Replacing the long-range repulsion in acrylic acid by a short-range lower bound

The molecule is C₃H₄O₂, with the SMILES C=CC(=O)O. Its five heavy atoms, numbered in that order, have one π orbital each, and the four bonds are 1–2–3–4 and 3–5. The Hamiltonian is H = −t Σ hᵢⱼ + Σ εᵢnᵢ + U Σ nᵢ↑nᵢ↓ + Σ Vᵢⱼ(nᵢ − zᵢ)(nⱼ − zⱼ), where hᵢⱼ = Σσ (c†ᵢσ cⱼσ + h.c.) hops along a bond. Here t = 2.4 eV and U = 11.26 eV. The site energy εᵢ is −4 eV on oxygen 4, −12 eV on oxygen 5, and 0 elsewhere. The core charge zᵢ is 2 on atom 5, and 1 elsewhere. The geometry is idealized as flat, with bonds of 1.4 Å and 120° angles; 1–2–3–5 is trans. The last sum has each pair of atoms once. At r Å apart, Vᵢⱼ is Ohno's form U/√(1 + (Ur/14.4)²) rounded to 0.01 eV, which at the shortest distances gives 7.59 eV at 1.40 Å, 5.25 eV at 2.425 Å and 4.68 eV at 2.80 Å.

E₀ is the lowest energy of this finite Pariser–Parr–Pople model with six π electrons. How much of the repulsion can a short-range model keep, while staying below it as an operator?

Bounds are rounded outwards (lower ones down, upper ones up), and the uniform repulsion W is rounded down. Errors come from the printed numbers.

Up to one-body terms the repulsion is ½Σᵢⱼ Vᵢⱼnᵢnⱼ, with Vᵢᵢ = U. Its rows are:
atom 1: 11.26, 7.59, 5.25, 4.68, 3.67
atom 2: 7.59, 11.26, 7.59, 5.25, 5.25
atom 3: 5.25, 7.59, 11.26, 7.59, 7.59
atom 4: 4.68, 5.25, 7.59, 11.26, 5.25
atom 5: 3.67, 5.25, 7.59, 5.25, 11.26

Put xᵢ = nᵢ − ρᵢ, with ρ = (0.87, 1.06, 0.69, 1.56, 1.82) rounded from the density of H's numerical ground state, so that Σxᵢ = 0; all eigenvalues below are on such neutral vectors. If V − W is positive semidefinite on them, dropping ½x·(V − W)x can only lower the energy. This is Onsager's argument, and it leaves the repulsion W and a one-body potential. The simpler model's ground state, tried in the full H, also gives an upper bound. A uniform on-site W can be as large as V's least eigenvalue, 2.167 eV, whose charge pattern is (0.29, −0.51, 0.73, −0.29, −0.22). With W = 2.16 eV, the dropped term's mean in H's numerical ground state is spread over V's eigenvectors as follows.

eigenvalue v | ⟨x²⟩ along it | ½(v − 2.16)⟨x²⟩
2.167 | 0.6641 | 0.002
3.983 | 0.5174 | 0.472
6.010 | 0.2715 | 0.523
8.996 | 0.0969 | 0.331

A small semidefinite program then chooses, for each of two ranges, a W that is positive semidefinite on neutral vectors and makes that mean nearly least, and V − W ⪰ 0 is checked exactly after rounding. The table has each entry where some W isn't 0.

atom or pair | V | W on-site | W up to one bond
1 | 11.26 | 3.27 | 8.04
2 | 11.26 | 2.31 | 6.42
3 | 11.26 | 0.56 | 3.63
4 | 11.26 | 4.93 | 5.11
5 | 11.26 | 6.40 | 5.25
1–2 | 7.59 | 0 | 3.87
2–3 | 7.59 | 0 | 1.38
3–4 | 7.59 | 0 | 0.83
3–5 | 7.59 | 0 | 1.08

Each interacting model's energy is certified by Cholesky factorization in every spin sector, in about 0.01 s. The best determinant found gives −25.920 eV, which is 0.434 eV above the last row's upper bound. Errors are measured from that bound, as shares of this correlation energy.

W | largest eigenvalue of V − W | dropped term's mean in H's state | Σ⟨nᵢ↑nᵢ↓⟩ in the simpler model | E₀ ≥ | E₀ ≤ | lower bound's error
none (Hartree) | 9.00 | 3.002 | 1.93 | −29.973 | −25.492 | 834%
uniform on-site | 6.84 | 1.328 | 1.86 | −27.840 | −26.163 | 342%
on-site | 5.60 | 0.714 | 1.87 | −27.164 | −26.232 | 187%
up to one bond | 1.25 | 0.187 | 1.83 | −26.549 | −26.346 | 45%
all of V | 0.00 | 0.000 | 1.82 | −26.355 | −26.354 | –

Cutting V off in the fluctuations x, while keeping the one-body potential, isn't safe. Taking U alone or U and the bonds' Vᵢⱼ as W leaves least eigenvalues of −9.09 and −8.38 eV in V − W, and gives energies of about −21.861 and −26.824 eV, the first of which is above E₀.